Bounds on ground-state correlations in the t–J model on the Lieb lattice at n = 5/6

Spin-½ electrons move on an infinite two-dimensional lattice with sites A, B and C in each cell, and the operators c are projected so that no site is doubly occupied. Each cell's bonds, with the far end's cell offset in brackets, are A–B, A–C, B–A(1,0), C–A(0,1). Coordination numbers are 4 for A, and 2 for B and C.

  H = Σ_bonds [−t T_ij + J(S_i·S_j − (1/4) n_i n_j)],

with T_ij = Σ_σ (c†_iσ c_jσ + h.c.), n_i = n_i↑ + n_i↓ and S_i the spin at i. Here t = 1 and J = 1.5. There are n = 5/6 electrons per site, or 5/2 per cell, and e is the ground-state energy per site. What can be proved about ⟨S(A00)·S(B00)⟩ and ⟨n(B00)⟩ and about other local means, in any ground state averaged over the translations and point symmetries of H? Sites are named by position, so B10 is site B of cell (1,0).

Bounds and proved ranges are rounded outwards (lower ends down, upper ends up), and a tiny safety margin can shift even round values. Percentages and ratios come from the printed numbers.

Averaging also over spin rotations changes none of the means bounded here. The state's expectation values (moments) have the given density, and obey four more kinds of constraint. Minimizing and maximizing a mean over all symmetric moments that do so is a semidefinite program, whose dual certifies the range.

Positivity: ⟨O†O⟩ ≥ 0 for every O on one bond, and for all linear combinations of the following. Operators are taken from windows: those of radius 0 to 5, counted in bonds, around the site B00 hold 1, 3, 9, 15, 31 and 41 sites. The largest supplies c_i. That of radius 3 supplies S_i; n_i; c†_i c_j; c_i c_j; ñ_i c_j; S_i c_j. Here a pair i, j is a bond; ñ_i = n_i − 2/3. Adjoints and all spin components are included. Positivity is also imposed for all O on the sites B01 C10 A11 B11 C11. These involve 765 moments and give e ≥ −1.2032.

Energy: a ground state lies below every trial state. Uncorrelated sites, filled at random, have energy −25/72. A Fermi sea with one fixed spin direction on each site in a doubled cell (a net spin of 0.08 per site, densities that differ by up to 0.78 on equivalent sites) gives e ≤ −0.8795. Separate strips holding 15/16 of the bonds, in matrix-product states of bond dimension 120, give e ≤ −1.1097. So the moments' energy is held below −1.1097.

Stationarity: ⟨[H, O]⟩ = 0 for every number-conserving O. A search among O of low degree gave eleven independent equations with no new moments, raising the bound to −1.2026. An example follows. We write S_ij = ½ c†_i σ c_j + h.c. (σ being the Pauli matrices).
O = Σ_σ c†_iσ c_jσ − h.c., with i = B10, j = A10, gives after merging equivalent terms
  −2⟨n(A10)⟩ + 2⟨n(B10)⟩ + 2⟨T(B10,C10)⟩ − ⟨T(A10,A20)⟩ + ⟨T(B00,B10)⟩ − ⟨n(A10) T(B10,C10)⟩ + 0.75⟨n(B10) T(A10,C10)⟩ + 4⟨S(A10)·S(B10,C10)⟩ − 3⟨S(B10)·S(A10,C10)⟩ − 0.375⟨n(A10) T(B10,A20)⟩ + 0.5⟨n(B10) T(A10,A20)⟩ + 1.5⟨S(A10)·S(B10,A20)⟩ − 2⟨S(B10)·S(A10,A20)⟩ + 0.375⟨n(B00) T(A10,B10)⟩ − 0.5⟨n(A10) T(B00,B10)⟩ − 1.5⟨S(B00)·S(A10,B10)⟩ + 2⟨S(A10)·S(B00,B10)⟩ = 0.
Without stationarity, the moments found at the lowest and highest ⟨S(A00)·S(B00)⟩ make it −0.77 and 0.20.

Stability: the state is a ground state of H − μN for some chemical potential μ, so ⟨O†[H − μN, O]⟩ ≥ 0. This is imposed for linear combinations of one-site operators from the window of radius 3. Since μ is unknown, they have to conserve N. For Hermitian O it is the sum rule ⟨[O, [H, O]]⟩ ≥ 0:
  O = n(A00) gives 4⟨T(A00,B00)⟩ ≥ 0;
  O = Sᶻ(A00) gives ⟨T(A00,B00)⟩ − 4⟨S(A00)·S(B00)⟩ ≥ 0.

The table has the proved ranges as constraints are added, and then as some are weakened again.
constraints | ⟨S(A00)·S(B00)⟩ | ⟨n(B00)⟩ | seconds
single bonds and energy | −0.626 to −0.160 | 0.749 to 0.997 | <0.1
positivity and energy | −0.311 to −0.173 | 0.757 to 0.909 | 4
+ stationarity | −0.308 to −0.174 | 0.771 to 0.876 | 5
+ stability | −0.308 to −0.174 | 0.771 to 0.876 | 4
all four, with the mean-field ceiling −0.8795 | −0.313 to −0.058 | 0.749 to 0.944 | 4
no energy ceiling | −0.313 to 0.082 | 0.749 to 0.991 | 4
no energy ceiling and no stability | −0.313 to 0.209 | 0.749 to 0.991 | 3
For ⟨S(A00)·S(B00)⟩, stationarity narrows the range by 2.9%. With no ceiling it is 2.9 times as wide, and there stability cuts 24% of the range. For ⟨n(B00)⟩, stationarity narrows the range by 31%. With no ceiling it is 2.3 times as wide.

With all constraints, the proved ranges are these, beside uncertified values.
mean | bonds apart | proved range | best trial state | mean field
⟨n(B00)⟩ | 0 | 0.771 to 0.876 | 0.814 | 0.806
⟨n(A00)⟩ | 0 | 0.749 to 0.957 | 0.872 | 0.889
⟨T(A00,B00)⟩ | 1 | 0.072 to 0.325 | 0.201 | 0.139
⟨T(A00,A01)⟩ | 2 | −0.278 to 0.282 | 0.013 | −0.034
⟨T(B00,C00)⟩ | 2 | −0.257 to 0.385 | 0.104 | 0.000
⟨T(B00,B10)⟩ | 2 | −0.452 to 0.455 | 0.112 | 0.034
⟨S(A00)·S(B00)⟩ | 1 | −0.308 to −0.174 | −0.243 | −0.168
⟨S(B00)·S(B10)⟩ | 2 | −0.349 to 0.202 | 0.072 | 0.190
⟨S(A00)·S(A01)⟩ | 2 | −0.396 to 0.250 | 0.063 | 0.197
⟨S(B00)·S(C00)⟩ | 2 | −0.244 to 0.197 | 0.076 | 0.097
⟨n(A00) n(B00)⟩ | 1 | 0.629 to 0.799 | 0.713 | 0.718
⟨n(B00) n(C00)⟩ | 2 | 0.544 to 0.800 | 0.676 | 0.611
⟨n(A00) n(A01)⟩ | 2 | 0.485 to 0.924 | 0.764 | 0.788
⟨n(B00) n(B10)⟩ | 2 | 0.543 to 0.809 | 0.674 | 0.761

The sign of the spin correlation is antiferromagnetic for ⟨S(A00)·S(B00)⟩, and left open for ⟨S(B00)·S(B10)⟩, ⟨S(A00)·S(A01)⟩ and ⟨S(B00)·S(C00)⟩. The ranges exclude the mean-field value of ⟨S(A00)·S(B00)⟩. The energy itself is known to 12% of the 0.7625 gained over the uncorrelated sites: −1.2026 ≤ e ≤ −1.1097.